A ground-state bootstrap for a spin-½ chain with XIZ, ZIX, YY and X terms

Each site n ∈ ℤ has a spin ½, with Pauli matrices Xₙ, Yₙ, Zₙ, and

H = Σₙ [XₙZₙ₊₂ + ZₙXₙ₊₂ − 1.5 YₙYₙ₊₁ + 0.5 Xₙ].

Without a trial state, bound ⟨YₙYₙ₊₁⟩ and the energy per site, e, in every translation-invariant ground state.

Bounds are rounded outwards (lower ones down, upper ones up). Widths and percentages come from the printed bounds.

A ground state is stationary and no local operator A can lower its energy, so ⟨[H, A]⟩ = 0 and ⟨A†[H, A]⟩ ≥ 0. Here

[H, Xₙ] = 2i(1.5Yₙ₋₁Zₙ + 1.5ZₙYₙ₊₁ + Xₙ₋₂Yₙ + YₙXₙ₊₂),
[H, Yₙ] = 2i(0.5Zₙ − Xₙ₋₂Xₙ + Zₙ₋₂Zₙ − XₙXₙ₊₂ + ZₙZₙ₊₂),
[H, Zₙ] = 2i(−0.5Yₙ − 1.5Yₙ₋₁Xₙ − 1.5XₙYₙ₊₁ − Zₙ₋₂Yₙ − YₙZₙ₊₂).

A semidefinite program over locally translation-invariant density matrices on four spins gives only ⟨YₙYₙ₊₁⟩ ≥ −1. Each line adds one equation, or the real part of one inequality, rescaled and with its strings translated to the origin. It was picked for its gain and brevity, from up to 12 violated ones tried at that step. Its value at the previous optimum and the program's new bound follow. Any last steps that gained almost nothing are left out.
- A = 2X₁ − iZ₁Y₂: ⟨X₁ − 15Y₁Y₂ + 7X₁Z₃ + 6Y₁Y₃ + 7Z₁X₃⟩ ≤ −6 (was 21.00), and now ⟨YₙYₙ₊₁⟩ ≥ −0.138.
- A = Y₁Z₂: ⟨3X₁ + Y₁Y₂ − Z₁Z₂ + 2X₁Z₂X₃ + 3Y₁X₂Y₃ + 2Z₁Y₂Y₃ − 2Z₁Z₂Z₃ + 2Y₁Y₂Z₄ + 2X₁X₃Z₄ − 2Z₁Z₃Z₄⟩ = 0 (was −2.58), and now ⟨YₙYₙ₊₁⟩ ≥ −0.128.
- A = X₁Y₂: ⟨3Z₁ + X₁Z₂ − 2X₁X₂X₃ + 2Y₁Y₂X₃ + 3Y₁Z₂Y₃ + 2Z₁X₂Z₃ − 2X₁X₂X₄ + 2X₁Z₂Z₄ + 2X₁Y₃Y₄⟩ = 0 (was 1.02), and now ⟨YₙYₙ₊₁⟩ ≥ −0.126.

Starting afresh from ⟨YₙYₙ₊₁⟩ ≤ 1:
- A = Y₁Z₂: ⟨3X₁ + Y₁Y₂ − Z₁Z₂ + 2X₁Z₂X₃ + 3Y₁X₂Y₃ + 2Z₁Y₂Y₃ − 2Z₁Z₂Z₃ + 2Y₁Y₂Z₄ + 2X₁X₃Z₄ − 2Z₁Z₃Z₄⟩ = 0 (was 1.00), and now ⟨YₙYₙ₊₁⟩ ≤ 0.996.

Starting afresh from e ≤ 2.540:
- A = X₁ − 2iZ₁Y₂: ⟨4X₁ − 15Y₁Y₂ + 13X₁Z₃ + 6Y₁Y₃ + 13Z₁X₃⟩ ≤ −6 (was 35.84), and now e ≤ 0.001.
- A = 2X₁X₂ + Y₁Y₂ − 2Z₁Z₂: ⟨9X₁ − 24Y₁Y₂ + 20X₁Z₃ − 24Y₁Y₃ + 20Z₁X₃⟩ ≤ 0 (was 24.00), and now e ≤ −0.179.
- A = 2Z₁ + Z₂ + iX₁Y₂: ⟨4X₁ + 6X₁X₂ − 18Y₁Y₂ + 2Z₁X₂ + 3Z₁Z₂ + 8X₁Z₃ + 6Y₁Y₃ + 8Z₁X₃ + 2X₁Z₄⟩ ≤ −6 (was 1.27), and now e ≤ −0.249.

The state may be averaged over complex conjugation and over the Pauli strings that commute with H, which settles many equations. With the remaining ones that fit the window (for single strings A within it), and the inequalities of all A on k adjacent spins, the bounds are as follows. Widths are those of e, relative to the estimate |e| ≈ 1.93183 from the trial state below.

spins | k | equations | ⟨YₙYₙ₊₁⟩ | e | width / |e| | time
3 | 1 | 1 | −0.542 to 1.000 | −2.550 to 0.001 | 132% | 0.04 s
4 | 2 | 5 | −0.090 to 0.990 | −2.540 to −0.484 | 106% | 0.09 s
5 | 3 | 22 | 0.251 to 0.810 | −2.0328 to −1.013 | 53% | 2 s
6 | 3 | 94 | 0.282 to 0.787 | −2.001 to −1.132 | 45% | 24 s

A matrix-product state of bond dimension 32 has ⟨YₙYₙ₊₁⟩ = 0.5810 and proves e ≤ −1.93183. On five spins:

conditions | ⟨YₙYₙ₊₁⟩
equations only | −0.913 to 0.913
equations, k = 1 | −0.205 to 0.913
equations, k = 2 | −0.018 to 0.913
equations, k = 3 | 0.251 to 0.810
e ≤ −1.93183 only | 0.314 to 0.859
equations, k = 3, e ≤ −1.93183 | 0.404 to 0.777

On five spins positivity alone gives e ≥ −2.0335, and commutators raise that to −2.0328, closing about 0.7% of its gap to −1.93183. Without a trial state, the best bounds are 0.282 ≤ ⟨YₙYₙ₊₁⟩ ≤ 0.787 and −2.001 ≤ e ≤ −1.132. They come from the first table's row for six spins. The programs' certificates are not printed.